How a potential on S3 polarizes the rest of tetrathiafulvalene

Tetrathiafulvalene, C₆H₄S₄, has the SMILES C1=CSC(=C2SC=CS2)S1, whose order numbers its heavy atoms. It is held planar, with these (y, z) in Å and their images under y → −y and z → −z: C1 (0.67, −3.15), S3 (−1.46, −1.62), C4 (0, −0.67). Hydrogens lie on the outer bisectors, with C–H = 1.09 Å. Ĥ is the Coulomb Hamiltonian of 14 π electrons (90 more are frozen) in 10 orbitals: π₁² π₂² π₃² π₄² π₅² π₆² π₇² of Hartree–Fock (RHF) in 6-31G, and the 3 virtual π combinations closest to the STO-3G space. Its rounded integrals define a finite-basis problem, not the continuum one. Energies are in Eh, with totals counted from E(RHF) = −1819.230 Eh. The Fock levels are π₁ −0.581 (21% each on C4 and C5), π₂ −0.528, π₃ −0.438 (17% each on C4 and C5), π₄ −0.418, π₅ −0.401, π₆ −0.338, π₇ −0.245, π₈ 0.240 (42% each on C4 and C5), π₉ 0.243 and π₁₀ 0.244. Percentages are uncertified weights of orbitals on atoms and, below, of vectors in excitations i → a of the RHF determinant (only the largest are listed).

ψ is the lowest of 1280 ¹Ag states (in D₂h), with energy E₀. Let O_b be the number of π electrons on atom b, in Löwdin-orthogonalized projections of the valence STO-3G functions. Adding −εO_a to Ĥ, where a is S3, changes ⟨O_b⟩ by εR_b to first order. Bound R_b, first when b is S9. Bounds are rounded outwards. Widths are taken from the printed bounds; other table entries, intermediate steps and diagnostics use unrounded values.

As an exception, the self-response's ratio to the uncoupled one comes from the printed numbers. Its range is rounded outwards.

R_b = 2⟨f|K⁻¹|g⟩, where K = Ĥ − E₀, and f and g are the parts of O_aψ and O_bψ orthogonal to ψ. An untimed diagonalization, then verified, supplies ψ and the gap in K ⪰ Δ for each symmetry in which f has a part:
symmetry | states | lowest state | Δ | f consists of | ‖f‖ | ‖g‖ | ⟨f, g⟩
¹Ag | 1279 | 12% π₆ π₇ → π₉ π₁₀ | 0.390 | 25% π₅ → π₁₀ and 22% π₂ → π₈ | 0.1771 | 0.1771 | 0.0314
¹B₃g | 1220 | 59% π₇ → π₁₀ | 0.320 | 45% π₄ → π₈ and 14% π₇ → π₁₀ | 0.1784 | 0.1784 | −0.0318
¹B₁u | 1230 | 88% π₇ → π₈ | 0.332 | 25% π₇ → π₈ and 23% π₄ → π₁₀ | 0.1835 | 0.1835 | −0.0337
¹B₂u | 1220 | 58% π₇ → π₉ | 0.321 | 45% π₅ → π₈ and 13% π₂ → π₁₀ | 0.1758 | 0.1758 | 0.0309

For any x and y, with residuals r = f − Kx and s = g − Ky, J = ⟨f, y⟩ + ⟨x, s⟩ is off by ⟨r|K⁻¹|s⟩. As ‖2K⁻¹ − 1/Δ‖ ≤ 1/Δ, R_b lies in 2J + (⟨r, s⟩ ± ‖r‖‖s‖)/Δ, summed over symmetries (Barnsley–Robinson). With x = y = 0 this is (0.03138 ± 0.1771×0.1771)/0.390 + (−0.03182 ± 0.1784×0.1784)/0.320 + (−0.03366 ± 0.1835×0.1835)/0.332 + (0.03090 ± 0.1758×0.1758)/0.321 ≈ [−0.41, 0.36]. Taking x = f/ω, with f's mean excitation energy ω = 0.449, 0.457, 0.433 and 0.460, and y likewise, gives −0.0206 + (0.001248 ± 0.03533×0.03533)/0.390 + (−0.001213 ± 0.03483×0.03483)/0.320 + (−0.002200 ± 0.04690×0.04690)/0.332 + (0.001080 ± 0.03287×0.03287)/0.321 ≈ [−0.042, −0.007]. Later rows make J stationary in larger spaces: the span of O_cψ over all atoms c, or excitations of the determinant. Widths are relative to the uncertified R_b = −0.0256.
x and y | dimension | ms | 2J | centre shift | ± | R_b | relative width | R_a
x = y = 0 | 0 | 32 | 0 | −0.024 | 0.378 | [−0.41, 0.36] | 3010% | [0.00, 0.76]
x ∝ f, y ∝ g | 4 | 45 | −0.0206 | −0.0039 | 0.017 | [−0.042, −0.007] | 137% | [0.568, 0.603]
span of all O_cψ | 9 | 46 | −0.0247 | −0.0013 | 0.013 | [−0.039, −0.012] | 105% | [0.574, 0.601]
singles | 21 | 78 | −0.018 | −0.018 | 0.224 | [−0.27, 0.19] | 1800% | [0.43, 0.89]
up to doubles | 252 | 82 | −0.02 | −0.014 | 0.168 | [−0.21, 0.14] | 1370% | [0.48, 0.82]
up to triples | 1183 | 100 | −0.0253 | −0.0018 | 0.0266 | [−0.054, 0.000] | 211% | [0.578, 0.632]
up to quadruples | 2989 | 140 | −0.0254 | −0.0008 | 0.0094 | [−0.036, −0.016] | 78% | [0.585, 0.605]
up to quintuples | 4459 | 240 | −0.02557 | −0.00001 | 0.00063 | [−0.0263, −0.0249] | 5.5% | [0.5890, 0.5903]

The 9 vectors made from the correlated ψ give an interval 13 times narrower than the 252 excitations of the determinant.

For all atoms, beside the uncertified sum over uncoupled RHF orbitals:
b | bonds from S3 | ⟨f, g⟩ | uncoupled | x ∝ f, y ∝ g | span of all O_cψ | up to quintuples | first of all the trial spaces to fix the sign
S3 | 0 | 0.1278 | 0.441 | [0.568, 0.603] | [0.574, 0.601] | [0.5890, 0.5903] | x ∝ f, y ∝ g
C2 | 1 | −0.0467 | −0.057 | [−0.176, −0.144] | [−0.171, −0.145] | [−0.15686, −0.15596] | x ∝ f, y ∝ g
C4 | 1 | −0.0398 | −0.040 | [−0.152, −0.114] | [−0.138, −0.117] | [−0.12966, −0.12878] | x ∝ f, y ∝ g
C1 | 2 | −0.0185 | −0.152 | [−0.147, −0.115] | [−0.146, −0.120] | [−0.13489, −0.13399] | x ∝ f, y ∝ g
C5 | 2 | −0.0202 | −0.156 | [−0.164, −0.126] | [−0.161, −0.140] | [−0.15219, −0.15131] | x ∝ f, y ∝ g
S10 | 2 | 0.0023 | 4×10⁻⁵ | [0.007, 0.042] | [0.011, 0.038] | [0.0246, 0.0259] | x ∝ f, y ∝ g
S6 | 3 | −0.0014 | −0.016 | [−0.031, 0.004] | [−0.028, −0.001] | [−0.0149, −0.0135] | span of all O_cψ
S9 | 3 | −0.0032 | −0.017 | [−0.042, −0.007] | [−0.039, −0.012] | [−0.0263, −0.0249] | x ∝ f, y ∝ g
C7 | 4 | 0.0004 | −0.0002 | [−0.012, 0.020] | [−0.009, 0.017] | [0.00369, 0.00459] | up to quintuples
C8 | 4 | −0.0008 | −0.001 | [−0.023, 0.009] | [−0.020, 0.006] | [−0.00793, −0.00703] | up to quintuples

Alternation of the sign with the number of bonds provably fails at C1, C5 and C8. By the best bounds on R_a, the self-response is 1.33 to 1.34 times the uncoupled one.